Is there a gap in a four-state chain with the moves 03 ↔ 21, 13 ↔ 32 and 22 ↔ 33?

Each site of an infinite chain has the states |0⟩, |1⟩, |2⟩, |3⟩, and H = Σhᵢ, where hᵢ acts on 2 consecutive sites as P₁ + P₂ + P₃ + 2P₄, with orthogonal projectors on
P₁: |03⟩ − |21⟩
P₂: |13⟩ − 2|32⟩
P₃: 3|22⟩ − 2|33⟩
P₄: the span of |11⟩, |23⟩
Bound Δ, the infimum of the positive spectrum over all finite defects and domain walls between zero-energy states.

All bounds are rounded outwards (lower ones down, upper ones up). The percentage width comes from the printed bounds, as does the percentage after “at least”, which is rounded down.

Up to period 3, the repeating patterns on which no term acts are 0, 01, 02, 001, 002 and 012.

Upper bounds. H maps a finite defect in such patterns only to other shapes and positions of it, and any positive level among these is at least Δ. A search of thousands of defects for low levels gave these examples:
- …000 13 000…, …000 32 000… and …000 212 000… form a closed class, which stays in place. On it 10H = [[2,−4,0], [−4,13,−5], [0,−5,5]]. Here there is 1 zero mode, and the next level is (5 − √10)/5 ≤ 0.3676.
- …000 22 000…, …000 33 000…, …000 213 000… and …000 232 000… form a closed class, which stays in place. On it 130H = [[90,−60,0,0], [−60,105,−65,0], [0,−65,91,−52], [0,0,−52,364]]. Here the lowest level is at most 0.05162, a root of 130x⁴ − 650x³ + 929x² − 395x + 18.
- …000 2013 000… belongs to a closed class of 8 shapes, which stays in place. Here the lowest level is at most 0.0190742.

On 3 sites, h₁+h₂ splits the strings on which it acts into connected classes. Those with the lowest nonzero levels are:
013 032 212 (and 1 more with this spectrum): [[2,−4,0], [−4,13,−5], [0,−5,5]]/10, characteristic polynomial x(5x² − 10x + 3), eigenvalues 0, (5 − √10)/5, (5 + √10)/5
022 033 213 232: [[90,−60,0,0], [−60,105,−65,0], [0,−65,91,−52], [0,0,−52,364]]/130, characteristic polynomial 130x⁴ − 650x³ + 929x² − 395x + 18, eigenvalues 0.0516, 0.662, 1.41, 2.88
031 211: [[1,−1], [−1,5]]/2, characteristic polynomial x² − 3x + 1, eigenvalues (3 − √5)/2, (3 + √5)/2
113 132 223 322 333: [[143,−26,0,0,0], [−26,65,0,−26,0], [0,0,175,0,−30], [0,−26,0,97,−30], [0,0,−30,−30,40]]/65, eigenvalues 0.298, 0.780, 1.78, 2.34, …
122 133 323: [[45,−30,0], [−30,33,−26], [0,−26,182]]/65, characteristic polynomial 65x³ − 260x² + 217x − 18, eigenvalues 0.0931, 1.04, 2.87
203 221 331: [[13,−13,0], [−13,31,−12], [0,−12,8]]/26, characteristic polynomial x(26x² − 52x + 17), eigenvalues 0, (26 − 3√26)/26, (26 + 3√26)/26
222 233 313 332: [[90,−30,0,−30], [−30,150,0,0], [0,0,13,−26], [−30,0,−26,72]]/65, characteristic polynomial 845x⁴ − 4225x³ + 6472x² − 3036x + 72, eigenvalues 0.0250, 0.835, 1.62, 2.52

Lower bounds. Let εₘ be the least nonzero level of m consecutive terms with open ends. Terms more than 1 apart commute, so their products are ≥ 0, and ‖h‖ ≤ 2. Squaring the block and adding its translates, as Knabe did, then gives Δ ≥ (mεₘ − 2)/(m − 1), which no length below makes positive. More flexibly, a semidefinite program makes Σᵢⱼhᵢhⱼ/(m − |i − j|) − γΣhᵢ/m + Y⊗1 − 1⊗Y ≥ 0 on the block, where Y acts on the excited states of m − 1 terms, within each class of strings that they connect. Over all translates Y cancels and only distant products are missing, so H² ≥ γH and Δ ≥ γ.
m | largest matrix | εₘ ≥ | in the class of | unknowns in Y | γ | seconds
2 | 5 | 0.0250 | 222 | 5 | fails (≈ −1.1) | 0.02
3 | 13 | 0.0234 | 2203 | 67 | fails (≈ −0.083) | 0.07
4 | 45 | 0.0131 | 22013 | 588 | 0.00381 | 0.9
5 | 147 | 0.0131 | 220130 | 5493 | 0.0190741 | 32

What mattered at m = 4. Each version of that inequality is limited by a worst block state (uncertified), whose products at distance 0, 1, … add up to about the best γ, in units of its energy. With Y = 0 it has 48, 37, 11, 4% of its energy on successive terms, whereas Y forces equal shares.
version | % of its energy in the leading parts of h | products by distance | γ
Y = 0 | P₂: 52, P₄: 24, P₃: 13, P₁: 11 | 1.244, −1.614, ≈0, ≈0 | none
no products beyond distance 1 | P₂: 42, P₃: 22, P₄: 19, P₁: 17 | 1.189, −1.473 | none
full | P₂: 48, P₁: 35, P₃: 10, P₄: 7 | 1.0702, −1.1719, 0.1008, 0.0046 | 0.00381

So 0.0190741 ≤ Δ ≤ 0.0190742, a width of under 0.001% of the upper bound. The level ε₅ ≤ 0.0132, with 27, 56, 13, 4, ≈0% of its energy on successive terms, lies at least 30% below Δ: the ends put it inside the bulk gap.